Ground-state phase diagram of the Ising model on the Shastry–Sutherland lattice

The infinite Shastry–Sutherland lattice has sites (1,−2), (−2,−1), (2,1), (−1,2), repeated with periods (6,0) and (0,6), with metric R² = x² + y². Each site has a spin σ = ±1, and H = Σ J σᵢσⱼ − Σ h σᵢ, counting each pair once, with couplings labelled by symmetry class.

class | R² | example | pairs per site
1 | 8 | (4,−1) to (2,1) | 1/2
2 | 10 | (2,1) to (−1,2) | 2
7 | 58 | (−5,−2) to (2,1) | 2

Bound the ground-state energy per site, E₀, for all real J₁, J₂, J₇ and h.

With spatial averages M = ⟨σ⟩ and C = ⟨σᵢσⱼ⟩, the energy per site is E = −hM + (1/2)J₁C₁ + 2J₂C₂ + 2J₇C₇. An inequality that holds in every state of a small cluster can be averaged over all the cluster's symmetry images. That makes it a linear constraint on these moments in any configuration, periodic or not. Below, a, b, c, … are the values on a cluster's sites, in order, and brackets give the classes of their pairs. A star marks the image under reversal of all spins.

On the pair a (−5,−2), b (2,1) [in class 7], L₁ = ⟨(1−a)(1−b)⟩ = 1 − 2M + C₇ ≥ 0.
On (2,1), (−1,2) [in class 2], L₂ = ⟨(1−a)(1−b)⟩ = 1 − 2M + C₂ ≥ 0.
On (4,−1), (2,1) [in class 1], L₃ = ⟨(1−a)(1−b)⟩ = 1 − 2M + C₁ ≥ 0.
On the triangle a (2,1), b (−1,2), c (1,4) [bc in class 1; ab, ac in 2], ⟨(b+c−a)²⟩ = 3 + 2C₁ − 4C₂ ≥ 1, as the sum is odd, so L₄ = 1 + C₁ − 2C₂ ≥ 0.
On the sites of L₄, (a+b+c)² ≥ 1 gives L₅ = 1 + C₁ + 2C₂ ≥ 0.
On a (1,−2), b (2,1), c (5,2), d (−2,5) [ab, bc in 2; ac, bd in a further class 4, with R² = 32; ad, cd in 7], ⟨(a−b+c+d−1)²⟩ = 5 − 4M − 4C₂ + 4C₇ ≥ 1, so L₆ = 1 − M − C₂ + C₇ ≥ 0.
On the sites of L₆, ⟨(a+b+c−d−1)²⟩ = 5 − 4M + 4C₂ − 4C₇ ≥ 1, so L₇ = 1 − M + C₂ − C₇ ≥ 0.
On a (−2,−1), b (5,2), c (2,1), d (1,−2) [bc, cd, da in 2; ab in 7], one of a ≠ b, b = c, c = d, d = a must fail. Their failure rates obey (1 + C₇)/2 + 3(1 − C₂)/2 ≥ 1, or L₈ = 2 − 3C₂ + C₇ ≥ 0.
On a (2,1), b (−5,−2), c (−2,5), d (1,−2) [da in 2; ab, bc, cd in 7], one of a = b, b = c, c = d, d ≠ a must fail. Their failure rates obey 3(1 − C₇)/2 + (1 + C₂)/2 ≥ 1, or L₉ = 2 + C₂ − 3C₇ ≥ 0.
On a (1,−2), b (−2,−1), c (2,1), d (−1,2), e (5,2), add these lines, whose means follow the arrows:
  −(a + b + c + d) → −4M
  2ce + ab + ac + bd + cd → 6C₂
  −2be → −2C₇
  ad − bc → 0, in a further class 3, with R² = 20
Over 2⁵ states the least sum is −4, so L₁₀ = 2 − 2M + 3C₂ − C₇ ≥ 0.
On a (1,−2), b (2,1), c (−1,2), d (1,4), e (−2,5), add:
  −(b + c + d + e) → −4M
  cd → C₁
  ab + bc + bd + ce + de → 5C₂
  −ae → −C₇
Over 2⁵ states the least sum is −3, so L₁₁ = 3 − 4M + C₁ + 5C₂ − C₇ ≥ 0.
On a (2,−5), b (−5,−2), c (2,1), d (−1,2), e (5,2), f (−2,5), add:
  −(a + b + e + f) → −4M
  −(ce + df) → −2C₂
  ab + ad + ae + bc + bf + ef → 6C₇
Over 2⁶ states the least sum is −4, so L₁₂ = 2 − 2M − C₂ + 3C₇ ≥ 0.
On a cluster of 14 sites, optimized weights (not listed), checked on all 2¹⁴ states, give L₁₃ = 8 − 12M + 2C₁ + 11C₂ − 3C₇ ≥ 0.

These and their starred images, with the obvious 1 − C₁ ≥ 0, enclose a polytope with 29 vertices, listed here up to reversal. As E is linear, its least value at a vertex bounds E₀ from below.

vertex | k with Lₖ = 0 | M | C₁ | C₂ | C₇ | E
I | 1, 2, 3, 4, 6, 7, 8, 9 | 1 | 1 | 1 | 1 | (J₁ + 4J₂ + 4J₇ − 2h)/2
II | 1, 1*, 2, 2*, 5, 10, 10*, 11, 11*, 12, 12* | 0 | 1 | −1 | −1 | (J₁ − 4J₂ − 4J₇)/2
III | 4, 6, 6*, 8, 12, 12* | 0 | 0 | 1/2 | −1/2 | J₂ − J₇
IV | 5, 7, 7*, 9, 10, 10*, 11, 11* | 0 | 0 | −1/2 | 1/2 | J₇ − J₂
V | 1, 6, 12 | 1/3 | 1 | 1/3 | −1/3 | (3J₁ + 4J₂ − 4J₇ − 2h)/6
VI | 2, 7, 10 | 1/3 | 1 | −1/3 | 1/3 | (3J₁ − 4J₂ + 4J₇ − 2h)/6
VII | 2, 7, 10, 11, 13 | 1/3 | 1/3 | −1/3 | 1/3 | (J₁ − 4J₂ + 4J₇ − 2h)/6
VIII | 1, 3, 4, 6, 12 | 1/3 | −1/3 | 1/3 | −1/3 | (4J₂ − J₁ − 4J₇ − 2h)/6
IX | 1, 2, 3, 5, 11 | 1/3 | −1/3 | −1/3 | −1/3 | (−J₁ − 4J₂ − 4J₇ − 2h)/6
X | 3, 3*, 4, 5, 9 | 0 | −1 | 0 | 2/3 | (8J₇ − 3J₁)/6
XI | 3, 3*, 4, 5, 12, 12* | 0 | −1 | 0 | −2/3 | (−3J₁ − 8J₇)/6
XII | 6, 6*, 8, 12, 12* | 0 | 1 | 1/2 | −1/2 | (J₁ + 2J₂ − 2J₇)/2
XIII | 7, 7*, 9, 10, 10* | 0 | 1 | −1/2 | 1/2 | (J₁ − 2J₂ + 2J₇)/2
XIV | 2, 3, 11, 13 | 2/5 | −1/5 | −1/5 | 1/5 | (4J₇ − J₁ − 4J₂ − 4h)/10
XV | 3, 5, 7, 9, 11 | 1/5 | −3/5 | −1/5 | 3/5 | (12J₇ − 3J₁ − 4J₂ − 2h)/10
XVI | 1, 3, 5, 12 | 1/5 | −3/5 | −1/5 | −3/5 | (−3J₁ − 4J₂ − 12J₇ − 2h)/10
XVII | 3, 7, 11, 13 | 1/3 | −1/3 | −1/6 | 1/2 | (6J₇ − J₁ − 2J₂ − 2h)/6
XVIII | 2, 3, 7, 13 | 5/11 | −1/11 | −1/11 | 5/11 | (20J₇ − J₁ − 4J₂ − 10h)/22

Periodic structures realize these:
I: σ = +1 everywhere.
II: σ = −1 only where x ≡ 0 mod 2 (4-site cell).
III: σ = −1 only where y ≡ 1, 2, 4, 5 mod 12 (8-site cell).
IV: σ = −1 only where y ≡ 1, 4, 8, 11 mod 12 (8-site cell).
V: σ = −1 only where x − y ≡ 0, 2, 7 mod 9 (12-site cell).
VI: σ = −1 only where y ≡ 1, 8 mod 9 (12-site cell).
VII: σ = −1 only where x − y ≡ 0, 1, 8 mod 9 (12-site cell).
VIII: σ = −1 only where y ≡ 1, 2 mod 9 (12-site cell).
IX: σ = −1 only where y ≡ 1, 5 mod 9 (12-site cell).
X: σ = −1 only where y ≡ 1, 2, 5, 8, 13, 16 mod 18 (12-site cell).
XI: σ = −1 only where y ≡ 1, 2, 5 mod 9 (12-site cell).
XII: σ = −1 only where x − y ≡ 1, 3, 5, 7, 9, 11 mod 24 (16-site cell).
XIII: σ = −1 only where x − y ≡ 1, 5, 7, 11, 15, 21 mod 24 (16-site cell).
XIV: σ = −1 only where 4x + 3y ≡ 1, 2, 4, 5, 8, 28 mod 30 (20-site cell).
XV: σ = −1 only where y ≡ 1, 4, 8, 11 mod 15 (20-site cell).
XVI: σ = −1 only where y ≡ 0, 1 mod 5 (20-site cell).
XVII: σ = −1 only where 3x + 5y ≡ 1, 7, 29, 35 mod 36 (24-site cell).

No structure was found for XVIII, so the bounds do not meet everywhere. At h = 34, J₁ = 12, J₂ = 13, J₇ = −4, for example, XVIII and XVII give −22 ≤ E₀ ≤ −65/3, a gap of 0.42% of the range of the realized vertices' energies (starred ones included), −65/3 to 58. A structure found away from the vertices narrows this gap. A realized vertex is a ground state wherever no adjacent vertex (in brackets) is lower, for example:
XV: J₁ + 3J₂ + J₇ ≥ h (I), 3J₁ + 2h ≥ 6J₂ + 2J₇ (IV), J₁ ≥ 2J₂ + 14J₇ + h (IX), 6J₂ + 2J₇ + 3h ≥ 3J₁ (X), 2J₁ + J₂ ≥ 3J₇ + 2h (XVII).
XVI: 4J₁ + h ≥ 8J₂ + 4J₇ (II), J₁ + 8J₂ + 4J₇ ≥ h (VIII), J₁ + 4J₇ ≥ 2J₂ + h (IX), 6J₂ + 3h ≥ 3J₁ + 2J₇ (XI).
XVII: J₁ ≥ J₂ + J₇ (VII), J₁ ≥ J₂ + 9J₇ + h (XIV), 3J₇ + 2h ≥ 2J₁ + J₂ (XV), 4J₁ + 5J₂ ≥ 3J₇ + 4h (XVIII).

The last table starts from the box in which each moment has its own range, and admits the Lₖ by cluster size. It counts the region's vertices and those that a structure realizes. The searches whose results were kept took 0.8 s.

inequalities | vertices | realized | relative volume
none | 16 | 2 | 9.35
up to 2 sites | 9 | 3 | 2.34
up to 3 sites | 11 | 5 | 1.51
up to 4 sites | 17 | 12 | 1.08
up to 5 sites | 20 | 16 | 1.05
up to 6 sites | 25 | 23 | 1.00003
up to 14 sites | 29 | 27 | 1.00000